Four strictly correlated electrons in a row of three model atoms

On a continuous line, the density ρ is a sum of normalized peaks, with weights 0.75 for exp(−|x|), 1.25 for exp(−2|x − 3|) and 2 for exp(−2|x − 8|). Pairs at distance d repel with w = exp(−d/5)/d. V is the least mean repulsion of any plan, a joint distribution of the four positions with density ρ.

Bounds on the repulsion are rounded outwards (lower ones down, upper ones up), but the terms of a sum to the nearest. Gaps come from the printed numbers.

Let N(x) be the mean number to the left of x. For falling, convex w, Seidl's plan is optimal (Colombo, De Pascale and Di Marino): draw t uniformly from (0, 1), and put the electrons where N(x) = t, t + 1, t + 2 and t + 3. It keeps the count in every interval as steady as whole numbers allow. Here the electrons' territories meet at x = 2.59, 5.46 and 8.00.

To bound its energy, cut t into K equal slices. Since w is convex, a pair's mean repulsion in a slice is at least w at its mean distance (Jensen), and at most the chord of w there, drawn across all distances that the positions' ranges allow (w at the least, if they are unbounded). For K = 5, with the chords from unrounded positions:
t | ranges of the positions | mean positions | repulsion ≥ | ≤
0 to 0.2 | −∞ to −0.63, 2.59 to 2.86, 5.46 to 7.20, 8.00 to 8.11 | −1.630, 2.738, 6.728, 8.054 | 0.096 + 0.022 + 0.015 + 0.113 + 0.065 + 0.578 ≥ 0.88 | 1.26
0.2 to 0.4 | −0.63 to 0.06, 2.86 to 3.04, 7.20 to 7.54, 8.11 to 8.26 | −0.25, 2.95, 7.39, 8.18 | 0.165 + 0.028 + 0.022 + 0.093 + 0.067 + 1.081 ≥ 1.45 | 1.59
0.4 to 0.6 | 0.06 to 0.86, 3.04 to 3.24, 7.54 to 7.74, 8.26 to 8.46 | 0.42, 3.13, 7.65, 8.35 | 0.215 + 0.033 + 0.026 + 0.090 + 0.067 + 1.242 ≥ 1.67 | 1.82
0.6 to 0.8 | 0.86 to 2.07, 3.24 to 3.60, 7.74 to 7.89, 8.46 to 8.80 | 1.498, 3.398, 7.820, 8.612 | 0.360 + 0.045 + 0.034 + 0.093 + 0.068 + 1.078 ≥ 1.67 | 1.91
0.8 to 1 | 2.07 to 2.59, 3.60 to 5.46, 7.89 to 8.00, 8.80 to ∞ | 2.37, 4.09, 7.95, 9.31 | 0.412 + 0.059 + 0.036 + 0.120 + 0.067 + 0.560 ≥ 1.25 | 2.08

Averaging over the slices, with the last upper bound standing for V in gap/V:
K | V ≥ | V ≤ | gap/V | time
1 | 1.25 | no bound | – | 0.01 s
2 | 1.29 | 3.48 | 154% | 0.02 s
5 | 1.384 | 1.732 | 24% | 0.04 s
20 | 1.4210 | 1.4494 | 2.0% | 0.1 s
100 | 1.42444 | 1.42634 | 0.13% | 0.5 s
500 | 1.424671 | 1.424835 | 0.012% | 3 s

The dual certificate is the Kantorovich potential u, whose slope at x is the leftward force from the other electrons when one is at x. With u(−∞) = 0, uncertified and from unrounded positions:
x | ρ | N(x) | the others | u′ | u
−3 | 0.019 | 0.019 | 2.6, 6.1, 8.0 | 0.03 | 0.09
−2 | 0.051 | 0.051 | 2.7, 6.5, 8.0 | 0.05 | 0.13
−1 | 0.14 | 0.138 | 2.8, 7.0, 8.1 | 0.07 | 0.18
0 | 0.38 | 0.377 | 3.0, 7.5, 8.2 | 0.11 | 0.27
1 | 0.16 | 0.623 | 3.3, 7.8, 8.5 | 0.20 | 0.42
2 | 0.22 | 0.784 | 3.6, 7.9, 8.8 | 0.43 | 0.73
3 | 1.3 | 1.356 | −0.1, 7.5, 8.2 | −0.03 | 0.98
4 | 0.18 | 1.909 | 2.4, 8.0, 9.2 | −0.30 | 0.74
5 | 0.030 | 1.989 | 2.6, 8.0, 10.2 | −0.03 | 0.59
6 | 0.041 | 2.016 | −3.2, 2.6, 8.0 | 0.15 | 0.64
7 | 0.27 | 2.135 | −1.0, 2.8, 8.1 | 0.80 | 1.03
8 | 2.0 | 3.000 | 2.6, 5.5, 12.4 | −0.12 | 2.44
9 | 0.27 | 3.865 | 2.3, 3.8, 7.9 | −0.89 | 0.94
10 | 0.037 | 3.982 | 2.6, 4.8, 8.0 | −0.27 | 0.45

Moving the peaks, with their shapes fixed (K = 200):
centres | V ≥ | V ≤
0, 1.5, 4 | 2.29582 | 2.29664
0, 2.25, 6 | 1.69479 | 1.69548
0, 4.5, 12 | 1.19528 | 1.19601
0, 6, 16 | 1.10782 | 1.10864